Seven particles with a power-law potential in two dimensions: the lowest level of each permutation symmetry

Seven particles of equal mass move in the two-dimensional continuum at zero total momentum, with H = Σpᵢ²/2m + Σv(rᵢⱼ) over 21 pairs and v(r) = r³. Units are ħ = m = 1. Functions of their positions are sorted by Young diagrams, from the symmetric [7] to the antisymmetric [1,1,1,1,1,1,1]. Bound the bottom E of the spectrum for each diagram. Which orderings follow?

Bounds and ranges are rounded outwards (lower ends down, upper ends up). Gaps come from the printed numbers.

Pairs. At zero total momentum H is the sum over pairs of ap² + v with a = 2/7 (Hall–Post), so an even pair is above that operator's lowest even level, and an odd pair above its lowest odd one. These are at least 1.031 and 2.258. On average, even pairs outnumber odd ones by the diagram's content, Σ(column − row).
Stars. H is also half the sum, over each choice of a central particle, of the others moving independently around it in ap² + v with a = 1/6 (Lévy-Leblond). They must fill its levels as if each column of the diagram were one kind of fermion. Let Fₙ be the sum of the lowest n states; labels such as 1p count the levels within a partial wave. A column of length n then contributes [(7 − n)Fₙ + nFₙ₋₁]/2. The lowest states are at or above 0.746 (1s), 1.634 (1p ×2), 2.609 (1d ×2) and 2.709 (2s).
diagram | content | even, odd pairs | pairs: E ≥
[7] | 21 | 21, 0 | 21.65
[6,1] | 14 | 17.5, 3.5 | 25.94
[5,2] | 9 | 15, 6 | 29.01
[5,1,1] | 7 | 14, 7 | 30.24
[4,3] | 6 | 13.5, 7.5 | 30.85
[4,2,1] | 3 | 12, 9 | 32.69
[4,1,1,1] | 0 | 10.5, 10.5 | 34.53
[3,3,1] | 1 | 11, 10 | 33.92
[3,2,2] | −1 | 10, 11 | 35.14
[3,2,1,1] | −3 | 9, 12 | 36.37
[3,1,1,1,1] | −7 | 7, 14 | 38.82
[2,2,2,1] | −6 | 7.5, 13.5 | 38.21
[2,2,1,1,1] | −9 | 6, 15 | 40.05
[2,1,1,1,1,1] | −14 | 3.5, 17.5 | 43.12
[1,1,1,1,1,1,1] | −21 | 0, 21 | 47.41
Stars beat pairs for none of these; for [1,1,1,1,1,1,1] they give 3.5 F₆ ≥ 41.79.

Upper bounds come from one determinant for each column, a product that has exactly that symmetry because the columns fill nested sets of oscillator orbitals, the lowest being exp(−r²/2s), filled in the order x, y, xx, xy, …. With Q quanta, their internal kinetic energy is (Q + 6)/2s, and their potential energy is a sum of Talmi integrals Iₖ, the means of v in the densities r²ᵏ exp(−r²/2s). As v is convex in r², any tangent α + λr² lies below it, and that solvable problem bounds E from the same side (envelope theory). The gap to the best lower bound is relative to the trial state's kinetic energy.
diagram | Q | ⟨V⟩ | s | E ≤ | envelope: E ≥ | gap
[7] | 0 | 21I₀ | 0.23 | 21.76 | 19.41 | 0.84%
[6,1] | 1 | (35/2)I₀ + (7/2)I₁ | 0.224 | 26.09 | 23.35 | 0.96%
[5,2] | 2 | (59/4)I₀ + (11/2)I₁ + (3/4)I₂ | 0.218 | 30.52 | 27.41 | 8.2%
[5,1,1] | 2 | 14I₀ + 7I₁ | 0.219 | 30.41 | 27.41 | 0.93%
[4,3] | 3 | (51/4)I₀ + 6I₁ + (9/4)I₂ | 0.214 | 35.03 | 31.57 | 16%
[4,2,1] | 3 | (23/2)I₀ + (17/2)I₁ + I₂ | 0.215 | 34.85 | 31.57 | 10%
[4,1,1,1] | 4 | (81/8)I₀ + 10I₁ − (11/8)I₂ + (9/4)I₃ | 0.21 | 39.69 | 35.83 | 16%
[3,3,1] | 4 | (39/4)I₀ + (17/2)I₁ + (11/4)I₂ | 0.212 | 39.38 | 35.83 | 15%
[3,2,2] | 4 | 9I₀ + 10I₁ + 2I₂ | 0.212 | 39.28 | 35.83 | 15%
[3,2,1,1] | 5 | (131/16)I₀ + (181/16)I₁ − (27/16)I₂ + (51/16)I₃ | 0.207 | 44.28 | 40.17 | 15%
[3,1,1,1,1] | 6 | (25/4)I₀ + (107/8)I₁ − (7/2)I₂ + (39/8)I₃ | 0.204 | 48.94 | 44.59 | 15%
[2,2,2,1] | 6 | 6I₀ + (99/8)I₁ − (3/4)I₂ + (27/8)I₃ | 0.205 | 48.75 | 44.59 | 14%
[2,2,1,1,1] | 7 | (79/16)I₀ + (221/16)I₁ − (63/16)I₂ + (99/16)I₃ | 0.202 | 53.64 | 49.09 | 14%
[2,1,1,1,1,1] | 8 | 3I₀ + 17I₁ − 8I₂ + 9I₃ | 0.2 | 58.40 | 53.65 | 14%
[1,1,1,1,1,1,1] | 11 | (173/8)I₁ − (39/2)I₂ + (207/8)I₃ − (53/4)I₄ + (25/4)I₅ | 0.193 | 73.47 | 67.73 | 13%

What follows. The bounds order 99 of the 105 pairs of diagrams, through chains of these steps: [7] is below [6,1]; [6,1] is below [5,2] and [5,1,1]; [5,2] and [5,1,1] are below [4,3] and [4,2,1]; [4,3] and [4,2,1] are below [4,1,1,1], [3,3,1] and [3,2,2]; [4,1,1,1], [3,3,1] and [3,2,2] are below [3,2,1,1]; [3,2,1,1] is below [3,1,1,1,1] and [2,2,2,1]; and more. Among them is [5,1,1] < [4,3], where neither diagram comes from the other by moving boxes downwards. The step from [7] to [6,1] costs between 4.18 and 4.44.